The saturation field of the spin-1 XXZ J₁–J₃ chain with single-ion anisotropy and biquadratic exchange

Each site n ∈ ℤ has a spin Sₙ of length 1 (ħ = 1), and

H = H₀ − h Sᶻ_total, with H₀ = Σₙ [−(SˣₙSˣₙ₊₁ + SʸₙSʸₙ₊₁) − 0.5 SᶻₙSᶻₙ₊₁ + 0.75 (SˣₙSˣₙ₊₃ + SʸₙSʸₙ₊₃) + 0.375 SᶻₙSᶻₙ₊₃ − 0.25 (Sᶻₙ)² − (Sₙ·Sₙ₊₁)²].

Bracket h_sat, the least h at which the polarized state is a ground state.

Bounds and percentage ranges are rounded outwards (lower ends down, upper ends up), but values after ≈ are rounded to the nearest. Excesses come from the printed numbers.

The polarized state has ⟨H₀⟩ = −0.5 × 1 + 0.375 × 1 − 0.25 × 1 − 1 = −1.375 per site. A magnon (one spin lowered by a step) of momentum k costs h + T(k), with T(k) = 0.5 − 2 cos k + 1.5 cos 3k.

With u = cos k, h + T = h + 6u³ − 6.5u + 0.5. This is h at k = 0 and h + 1 at k = π. Over all k, the largest root in h occurs at k ≈ 0.295π. Below it a magnon lowers the energy, so h_sat ≥ h₁ = (−9 + 13√13)/18 ≈ 2.10401.

N magnons that change H₀ by E prove h_sat ≥ −E/N. A site named twice is lowered twice. On Bloch sums of the magnon pairs S₁S₁, S₁S₄, S₁S₅ and S₁S₇ with momentum 0, H₀ changes by [[−3.5, 1.5, 0, 0], [1.5, 1.375, −2, 1.5], [0, −2, 1, 0], [0, 1.5, 0, 1]], with lowest level at most −4.0390, so h_sat ≥ 2.0195, not yet above h₁. Each row below limits the span from the first magnon to the last, in sites, which cramps the larger N.

N | greatest span | states | momentum | mean span | h_sat ≥ | above h₁?
2 | 48 | 49 | 0 | 3.7 | 2.1516 | yes
3 | 24 | 324 | 0.29π | 11.3 | 2.1041 | yes
4 | 12 | 430 | 0 | 7.0 | 2.0073 | no
5 | 8 | 378 | 0.31π | 5.6 | 1.7236 | no
6 | 6 | 216 | 0 | 4.6 | 1.5022 | no

The two magnons favour S₁S₁ (51%), S₁S₄ (15%) and S₁S₇ (6.4%), with the rest spread over other configurations.

From above, H is the sum of the translates of

K = −(1/3) [Sˣ₁Sˣ₂ + Sʸ₁Sʸ₂ + Sˣ₂Sˣ₃ + Sʸ₂Sʸ₃ + Sˣ₃Sˣ₄ + Sʸ₃Sʸ₄ + (S₁·S₂)² + (S₂·S₃)² + (S₃·S₄)²] − (1/6) (Sᶻ₁Sᶻ₂ + Sᶻ₂Sᶻ₃ + Sᶻ₃Sᶻ₄) + (3/4) (Sˣ₁Sˣ₄ + Sʸ₁Sʸ₄) + (3/8) Sᶻ₁Sᶻ₄ − (1/16) [(Sᶻ₁)² + (Sᶻ₂)² + (Sᶻ₃)² + (Sᶻ₄)²] − h[(1/4) (Sᶻ₁ + Sᶻ₂ + Sᶻ₃ + Sᶻ₄)],

whose polarized state lies below all its states with 1, 2, 3 and 4 magnons beyond h ≈ 3.8462, 3.157, 2.228 and 1.933 respectively (no larger number needs more than the highest of these), so h_sat ≤ 3.847. Longer runs of sites, and added terms that cancel between translates, give these upper bounds:

cluster | equal shares | best terms added | excess over 2.1516 | time
S₁…S₄ | 3.847 | 2.239 | 4.1% | 0.07 s
S₁…S₅ | 2.891 | 2.234 | 3.8% | 0.2 s

So 2.1516 ≤ h_sat ≤ 2.234, which exceeds h₁ by 2.2 to 6.2%. The lower bound comes from the row with N = 2 and greatest span 48, and the upper from the row S₁…S₅, by separate certificates that are not printed.

With coupling g on (Sₙ·Sₙ₊₁)², and 2, 3 and 4 magnons kept within spans of only 32, 16 and 10 sites, which can understate or hide their binding:

g | h₁ | reached at | from 2 to 4 magnons | best upper bound on S₁…S₅
−0.25 | (−9 + 13√13)/18 ≈ 2.1040 | k ≈ 0.295π | not needed | 2.1041
−0.5 | (−9 + 13√13)/18 ≈ 2.1040 | k ≈ 0.295π | not needed | 2.1041
−1.5 | (−9 + 13√13)/18 ≈ 2.1040 | k ≈ 0.295π | 3.0352 (N = 2) | 3.1525
−2 | (−9 + 13√13)/18 ≈ 2.1040 | k ≈ 0.295π | 4.1750 (N = 2) | 4.2629
−3 | (−9 + 13√13)/18 ≈ 2.1040 | k ≈ 0.295π | 6.5880 (N = 2) | 6.6650